Ge–H stretches of singlet GeH₂ with 2 quanta

In singlet GeH₂, take 2 Ge–H bonds that share their Ge atom, and no other motion. With Δrᵢ a bond's extension and Morse parameters a = 1.42 Å⁻¹, let xᵢ = aᵢΔrᵢ ∈ ℝ, pᵢ = −i∂/∂xᵢ and yᵢ = 1 − exp(−xᵢ). Masses, angles and B3LYP/def2-TZVPP force constants, rounded, give in cm⁻¹

H = 34.2(p₁² + p₂²) − 0.01p₁p₂ + 26200(y₁² + y₂²) − 210y₁y₂.

With eigenvalues E₀ ≤ E₁ ≤ … counted by multiplicity, enclose the cluster E₃ to E₅, in which the bonds share 2 quanta. All claims are about this model, not about experiment.

Bounds, including derived ones and the highest Ritz value, are rounded outwards (lower ones down, upper ones up), and the fraction paid for each cross term is rounded up. Percentages come from the printed numbers.

Uncoupled, the Morse levels are 1893.188(v + ½) − 34.2(v + ½)². In products of those states the cluster's diagonal energies are 5456.9 for |20⟩, |02⟩; 5525.0 for |11⟩. Moving one quantum gives elements such as ⟨20|H|11⟩ = −5.1; for harmonic bonds 1 and 2 with a single quantum it would be −0.005·27.68 − 105/27.68 = −3.9, where 27.68 is √(26200/34.2). The eigenvalues of this block are the usual local-mode estimate, and are not bounds.

To count levels, pay for each cross term out of its two squares (2|ab| ≤ a² + b²). That leaves 0.999 of the pᵢ² terms and 0.995 of the yᵢ² terms, so H is at least a sum of Morse oscillators with levels 1887.504(v + ½) − 34.1658(v + ½)². It gives E₃ ≥ 5440.4, which is 15.6 too low. But it has just 6 states with at most 2 quanta, and the lowest of the others, |03⟩, proves E₆ ≥ 7122.9.

That is 1597 above the highest Ritz value in those 6 products, 5525.81, so Temple's inequality, with that Ritz vector's variance, gives E₅ ≥ 5525.77. For the other levels it would divide by spacings inside the cluster. Lehmann's method needs only the outer gap: if (H − λ)(H − 7122.9) is negative on a j-dimensional space, then E_(6−j) > λ. The table gives the distance between Lehmann's and Ritz's bounds before rounding (but with their floating-point margins), for three levels and for the widest in the cluster, which is also given relative to the cluster's spread of 69.8.

quanta in the basis | functions | E₀ | E₃ | E₅ | widest | widest/spread | time
≤ 2 | 6 | 0.00018 | 0.025 | 0.038 | 0.038 | 0.054% | 20 ms
≤ 4 | 15 | 1.2×10⁻⁶ | 0.0026 | 0.0030 | 0.0030 | 0.0043% | 20 ms
≤ 6 | 28 | 2.7×10⁻⁸ | 4.3×10⁻⁵ | 3.4×10⁻⁵ | 4.3×10⁻⁵ | 6.2×10⁻⁵% | 20 ms
≤ 8 | 45 | 2.0×10⁻⁸ | 9.4×10⁻⁷ | 6.3×10⁻⁷ | 9.4×10⁻⁷ | 1.3×10⁻⁶% | 30 ms

The best enclosures are 1876.01553 ≤ E₀ ≤ 1876.01554 and the following. The last column is the Ritz state's weight on products with all quanta in one bond, uncertified.

level | enclosure | block's eigenvalue | which is | weight
E₃ | [5456.01786, 5456.01787] | 5456.0301 | too high | 0.99
E₄ | [5457.03983, 5457.03984] | 5457.0548 | too high | 1.00
E₅ | [5525.78890, 5525.78891] | 5525.8031 | too high | 0.01

The same calculation encloses the lower clusters. The lowest 2 levels of a cluster span [7.4376, 7.4377] with 1 quantum and [1.0219, 1.0220] with 2. So for these Ge–H bonds the span provably shrinks from 1 to 2 quanta.

Gaps and ratios use the printed bounds unless stated. Intermediate decimals and uncertified values are each rounded from full precision.